Stretching zero-point energy of HSK

Consider the 2 bonds of HSK, leaving out all other motion: 1 is K–S (2.846 Å, a = 1.1 Å⁻¹); 2 is S–H (1.345 Å, a = 1.77 Å⁻¹). With Δrᵢ a bond's extension and aᵢ its Morse parameter, let xᵢ = aᵢΔrᵢ ∈ ℝ, pᵢ = −i∂/∂xᵢ and yᵢ = 1 − exp(−xᵢ). Wilson's kinetic matrix and B3LYP/def2-TZVPP force constants, rounded and without couplings under 0.4%, give symmetric matrices g and f. In cm⁻¹, H = p·gp + y·fy, with

p·gp = 1.16p₁² + 54.1p₂² − 0.2p₁p₂,
y·fy = 13400y₁² + 32500y₂².

Bound its lowest eigenvalue E. All claims are about this model, not about experiment.

Bounds, including any figure marked "at least" or "at most", are rounded outwards (lower ones down, upper ones up); within lower bounds, ε and d·η/2 are rounded up, and the bonds' energies down, while the full N is shrunk slightly. The percentages below come from the printed numbers.

Uncoupled, each bond would be a Morse oscillator with energy √(gᵢᵢfᵢᵢ) − gᵢᵢ/4, in all 124.385579 + 1312.465196 = 1436.850775. Since |2gᵢⱼpᵢpⱼ| ≤ ε(gᵢᵢpᵢ² + gⱼⱼpⱼ²) for ε = |gᵢⱼ|/√(gᵢᵢgⱼⱼ), and likewise for f, paying for the cross terms leaves the shares (0.987, 0.987) of the gᵢᵢ and (1, 1) of the fᵢᵢ. So E ≥ 123.57 + 1303.99 = 1427.56, and with one quantum in bond 1 the next level is at least 1673.

Completing a square with any vector field F(x) gives p·gp ≥ div F − F·g⁻¹F. Take F = N(y − η) for a matrix N with diagonal d, so that div F = Σdᵢ(1 − yᵢ), and put η = f⁻¹d/2. What remains is a quadratic form, and

E ≥ tr N − d·η/2 whenever f − Nᵀg⁻¹N ⪰ 0.

For N = diag(122.1, 1323.4) that matrix has the pivots 546, 0.196, and E ≥ 1445.5 − 13.76. The choice N = √(gf) makes the matrix vanish. Its trace is half the sum of the harmonic frequencies 249.3, 2652.0, which before their rounding is at least 1450.656694. It has d = (124.67, 1325.99) and η = (0.00465, 0.0204), whose unrounded values give d·η/2 ≤ 13.814946. A rounded version that passes the test exactly is N = [124.66, −2.24; −0.92, 1325.96], which gives 1436.805.

From above, take the product of exp(−bᵢ(1 − mᵢ)xᵢ + bᵢyᵢ), with b = (107.5, 24.51) and means ⟨y⟩ = m = (0.00465, 0.0204). Its energy is 711.53046 (kinetic) + 711.50537 (variances) + 13.81494 (m·fm). Ritz's method multiplies it by polynomials in y. Each distance below is to the best opposite bound, 1436.841760 or 1436.841761, relative to the anharmonic correction 13.814946.

method | bound | distance | time
N diagonal | ≥ 1431.74 | 37% | 20 ms
N full (4 entries) | ≥ 1436.841748 | 9.4×10⁻⁵% | 2 ms
degree 0 (1 function) | ≤ 1436.8508 | 0.065% | 10 ms
degree 2 (6 functions) | ≤ 1436.84193 | 0.0012% | 10 ms
degree 4 (15 functions) | ≤ 1436.841762 | 1.4×10⁻⁵% | 10 ms
degree 6 (28 functions) | ≤ 1436.841761 | 7.2×10⁻⁶% | 10 ms

Temple's inequality, with the variance 3.528×10⁻⁵ at degree 6 and the next level's bound 1673, gives E ≥ 1436.841760. That beats the full N. So 1436.841760 ≤ E ≤ 1436.841761 for HSK, and the uncoupled value is too high by at least 0.0090.

Relative to the diagonal, bonds 1 and 2 are coupled by −0.013 in g and 0 in f, and their y's have correlation −0.004 in the Ritz state. Ignoring it costs at most 5.2 from below (N diagonal) and at most 0.0091 from above (a product).

For other masses, recalculate the full N, and the Ritz value at degree 6 with b and m adapted to the new g. A deuteron on bond 2 makes g₂₂ = 27.92 and 1069.9641 ≤ E ≤ 1069.9642.

Gaps and ratios use the printed bounds unless stated. Intermediate decimals and uncertified values are each rounded from full precision. The final lower bound is from Temple's inequality. The rounded N that is printed proves less.